A one-dimensional cluster A₂BC with contact forces

The real line holds two bosons A of mass 1, one particle B of mass 3 and one particle C of mass 1. H = Σpᵢ²/2mᵢ + Σgᵢⱼδ(xᵢ − xⱼ) over six pairs (ħ = 1), where g(AA) = 1, g(AB) = −1, g(AC) = −3 and g(BC) = −1. Is A₂BC stable, and where is the bottom E of its spectrum?

Decimal bounds, including those on the margin of stability, are rounded outwards (lower ones down, upper ones up). Percentages come from the printed bounds.

A pair of reduced mass μ has the cusp exp(−κ|x|), with κ = −μg: κ(AA) = −1 × 1/2 = −1/2, κ(AB) = 1 × 3/4 = 3/4, κ(AC) = 3 × 1/2 = 3/2 and κ(BC) = 1 × 3/4 = 3/4. So AB is bound at −½ × 3/4 × 1 = −3/8, AC is bound at −½ × 3/2 × 3 = −9/4 and BC is bound at −½ × 3/4 × 1 = −3/8.

Hall–Post: the internal kinetic energy is the sum of the pairs' relative ones with weights (mᵢ + mⱼ)/6, and each weight divides that pair's energy. Dropping the AA repulsion leaves E ≥ −2 × (3/8)/(2/3) − 2 × (9/4)/(1/3) − (3/8)/(2/3) = −243/16 = −15.1875.

Barta: E is at least the least Hψ/ψ of any positive ψ. The product ψ of the six cusps cancels every δ, and decays in each gap at the rate a = Σκ of the pairs spanning it. With vᵢ = −∂ᵢ ln ψ/mᵢ, the six orderings up to reflection have
ordering | a | v | Hψ/ψ = −Σ½mv² | probability
AABC | 7/4, 9/2, 15/4 | −7/4, −11/4, 1/4, 15/4 | −49/32 − 121/32 − 3/32 − 225/32 = −199/16 | 105/1336
AACB | 7/4, 9/2, 9/4 | −7/4, −11/4, 9/4, 3/4 | −49/32 − 121/32 − 81/32 − 27/32 = −139/16 | 175/1336
ABAC | 7/4, 5/2, 15/4 | −7/4, −1/4, −5/4, 15/4 | −49/32 − 3/32 − 25/32 − 225/32 = −151/16 | 189/1336
ABCA | 7/4, 5/2, 7/4 | −7/4, −1/4, 3/4, 7/4 | −49/32 − 3/32 − 9/32 − 49/32 = −55/16 | 405/1336
ACAB | 7/4, 5/2, 9/4 | −7/4, −3/4, 1/4, 3/4 | −49/32 − 9/32 − 1/32 − 27/32 = −43/16 | 315/1336
BAAC | 9/4, 5/2, 15/4 | −3/4, −1/4, −5/4, 15/4 | −27/32 − 1/32 − 25/32 − 225/32 = −139/16 | 147/1336
The least value, in AABC, proves E ≥ −199/16 = −12.4375. The probabilities go as 1/Πa, and averaging gives E ≤ −32503/5344 ≤ −6.0821.

The v need not be a gradient. Squaring ∂ᵢ + mᵢvᵢ proves E ≥ −max Σ½mv² whenever the separation speeds of two neighbours, before and after their exchange, add up to at least −2g: −2 for AA, 2 for AB, 6 for AC and 2 for BC. The optimum rounds to this, with v reversed and negated in mirror images.
ordering | v | Σ½mv²
AABC | −1.14, −2.14, 0.19, 2.73 | 6.7202
AACB | −1.56, −2.56, 1.43, 0.89 | 6.7042
ABAC | −1.59, −0.32, −0.65, 3.19 | 6.71695
ABCA | −2.21, −0.39, 0.61, 2.77 | 6.6927
ACAB | −2.86, −1.15, 0.86, 1.04 | 6.74325
BAAC | −0.75, −0.02, −1.02, 3.27 | 6.7106
In ABCA, for instance, AB has 1.82 + 0.18 = 2 with BACA, BC has 1 + 1 = 2 with ACBA and CA has 2.16 + 3.84 = 6 with ABAC. Hence E ≥ −6.74325.

For an upper bound, let the rate in a gap depend freely on the two groups that it separates: a = 2.1 for A–ABC, 2.6 for B–A₂C, 3.4 for C–A₂B, 4.3 for A₂–BC and 2.9 for AB–AC.
ordering | probability, rounded to sum to 1 | v | Σ½mv² | contacts Σga
AABC | 0.1072 | −2.1, −2.2, 0.3, 3.4 | 10.54 | 2.1 − 4.3 − 3.4 = −5.6
AACB | 0.1402 | −2.1, −2.2, 1.7, 13/15 | 7.197 | 2.1 − 12.9 − 2.6 = −13.4
ABAC | 0.1589 | −2.1, −4/15, −0.5, 3.4 | 8.217 | −2.1 − 2.9 − 10.2 = −15.2
ABCA | 0.2574 | −2.1, −4/15, 0.8, 2.1 | 4.837 | −2.1 − 2.9 − 6.3 = −11.3
ACAB | 0.2079 | −2.1, −0.8, 0.3, 13/15 | 3.697 | −6.3 − 8.7 − 2.6 = −17.6
BAAC | 0.1284 | −13/15, −0.3, −0.5, 3.4 | 7.077 | −2.6 + 2.9 − 10.2 = −9.9
The unrounded entries give E ≤ −6.3662, and sums of 3, 8 and 24 such functions, with identical particles told apart and then symmetrized, give −6.4027, −6.4745 and −6.4906 (0.86 s).

Against E ≤ −6.4906, relative gaps are 134% for Hall–Post, 92% for Barta and 3.4% for the unrounded v, whose bound is −6.7134 (10 ms). Dropping the AA repulsion lowers that to −7.588. Uncertified, the optimum's multipliers (and the trial state) give probability 0.219 (0.241) to ABCA, 0.155 (0.191) to ACAB and 0.191 (0.176) to ABAC, the trial state's three likeliest orderings, while ⟨δ⟩ is 0.71 (0.84) for AA, 1.28 (1.32) for AB, 1.67 (1.61) for AC and 1.55 (1.50) for BC.

The same bound on the fragments gives thresholds of at least −4.2122 for B + A₂C, at least −3.7277 for A + ABC, −21/8 for AB + AC, at least −0.5770 for C + A₂B and −3/8 for A₂ + BC. So A₂BC is stable, by at least 2.2784, or about 35% of |E|.